Anticommutators of three-fermion operators for the Hubbard model on the infinite trellis lattice

The number of electrons is free. h is the hopping below for each spin, plus U(n↑ − ½)(n↓ − ½) on each site of one cell. Letters name the sites of a cell, subscripts give the cell's coordinates, and H is the sum of h over all translations. Enclose the ground-state energy per cell, e₀, for
  (a) the hopping (−a₀₀†a₁₀ − b₀₀†b₁₀ − 3a₀₀†b₀₀ − 2b₀₀†a₀₁ − 2b₀₀†a₁₁ + h.c.), with U = 8
  (b) the hopping (−a₀₀†a₁₀ − b₀₀†b₁₀ − 2a₀₀†b₀₀ − b₀₀†a₀₁ − b₀₀†a₁₁ + h.c.), with U = 24
  (c) the hopping (−3a₀₀†a₁₀ − 3b₀₀†b₁₀ − 4a₀₀†b₀₀ − 2b₀₀†a₀₁ − 2b₀₀†a₁₁ + h.c.), with U = 8
  (d) the hopping (−a₀₀†a₁₀ − b₀₀†b₁₀ − 4a₀₀†b₀₀ − 3b₀₀†a₀₁ − 3b₀₀†a₁₁ + h.c.), with U = 32

Bounds are rounded outwards (lower ones down, upper ones up). Percentages come from the rounded numbers as printed.

(a) For the annihilator χ of one site and spin, let ζ = 2n − 1 for the opposite spin there. Let η be (U/8)ζχ plus each neighbour's annihilator times a share of that bond's hopping. Then η†η + ηη† is the number r², the sum of the squared coefficients. With A = rχ + η and B = rχ − η, A†A + BB† = 2r(r + K), where K is the site's shares of the bonds plus half its interaction. So K ≥ −r. Take, for one translate of each site,
  at a₁₁, η = ζa₁₁ − b₀₀ − b₁₀ − (1/2)a₀₁ − (3/2)b₁₁ − (1/2)a₂₁, r² = 1 + 1 + 1 + 1/4 + 9/4 + 1/4 = 23/4
  at b₁₀, η = ζb₁₀ − (1/2)b₀₀ − (3/2)a₁₀ − (1/2)b₂₀ − a₁₁ − a₂₁, r² = 1 + 1/4 + 9/4 + 1/4 + 1 + 1 = 23/4
Each bond's two shares add up to its hopping, so H is the sum of the K over sites and spins, and e₀ ≥ −2(√23/2 + √23/2) = −2√23 ≥ −9.5917.

For an upper bound, use a product of dimers, between which hopping has mean 0. A dimer with hopping t and repulsions U and U′ has the ground-state energy −√(4t² + (U + U′)²/16), and a lone electron has −U/4. Take the dimer a₀₀–b₀₀ in every cell. Then e₀ ≤ −√(36 + 16) = −2√13 ≤ −7.2111.

Hence −9.5917 ≤ e₀ ≤ −7.2111, a gap of 74% of the trial energy's depth below the level of separate atoms (at −4).

(b) Take, for one translate of each site,
  at a₁₁, η = 3ζa₁₁ − (1/2)b₀₀ − (1/2)b₁₀ − (1/2)a₀₁ − b₁₁ − (1/2)a₂₁, r² = 9 + 1/4 + 1/4 + 1/4 + 1 + 1/4 = 11
  at b₁₀, η = 3ζb₁₀ − (1/2)b₀₀ − a₁₀ − (1/2)b₂₀ − (1/2)a₁₁ − (1/2)a₂₁, r² = 9 + 1/4 + 1 + 1/4 + 1/4 + 1/4 = 11
So e₀ ≥ −2(√11 + √11) = −4√11 ≥ −13.2665.

Take the dimer a₀₀–b₀₀ in every cell. Then e₀ ≤ −√(16 + 144) = −4√10 ≤ −12.6491.

Hence −13.2665 ≤ e₀ ≤ −12.6491, a gap of 95% of the trial energy's depth below the level of separate atoms (at −12).

(c) Take, for one translate of each site,
  at a₁₁, η = ζa₁₁ − b₀₀ − b₁₀ − (3/2)a₀₁ − 2b₁₁ − (3/2)a₂₁, r² = 1 + 1 + 1 + 9/4 + 4 + 9/4 = 23/2
  at b₁₀, η = ζb₁₀ − (3/2)b₀₀ − 2a₁₀ − (3/2)b₂₀ − a₁₁ − a₂₁, r² = 1 + 9/4 + 4 + 9/4 + 1 + 1 = 23/2
So e₀ ≥ −2(√46/2 + √46/2) = −2√46 ≥ −13.5647.

Take the dimer a₀₀–b₀₀ in every cell. Then e₀ ≤ −√(64 + 16) = −4√5 ≤ −8.9442.

Hence −13.5647 ≤ e₀ ≤ −8.9442, a gap of 93% of the trial energy's depth below the level of separate atoms (at −4).

(d) Take, for one translate of each site,
  at a₁₁, η = 4ζa₁₁ − (3/2)b₀₀ − (3/2)b₁₀ − (1/2)a₀₁ − 2b₁₁ − (1/2)a₂₁, r² = 16 + 9/4 + 9/4 + 1/4 + 4 + 1/4 = 25
  at b₁₀, η = 4ζb₁₀ − (1/2)b₀₀ − 2a₁₀ − (1/2)b₂₀ − (3/2)a₁₁ − (3/2)a₂₁, r² = 16 + 1/4 + 4 + 1/4 + 9/4 + 9/4 = 25
So e₀ ≥ −2(5 + 5) = −20.

Take the dimer a₀₀–b₀₀ in every cell. Then e₀ ≤ −√(64 + 256) = −8√5 ≤ −17.8885.

Hence −20 ≤ e₀ ≤ −17.8885, a gap of 112% of the trial energy's depth below the level of separate atoms (at −16).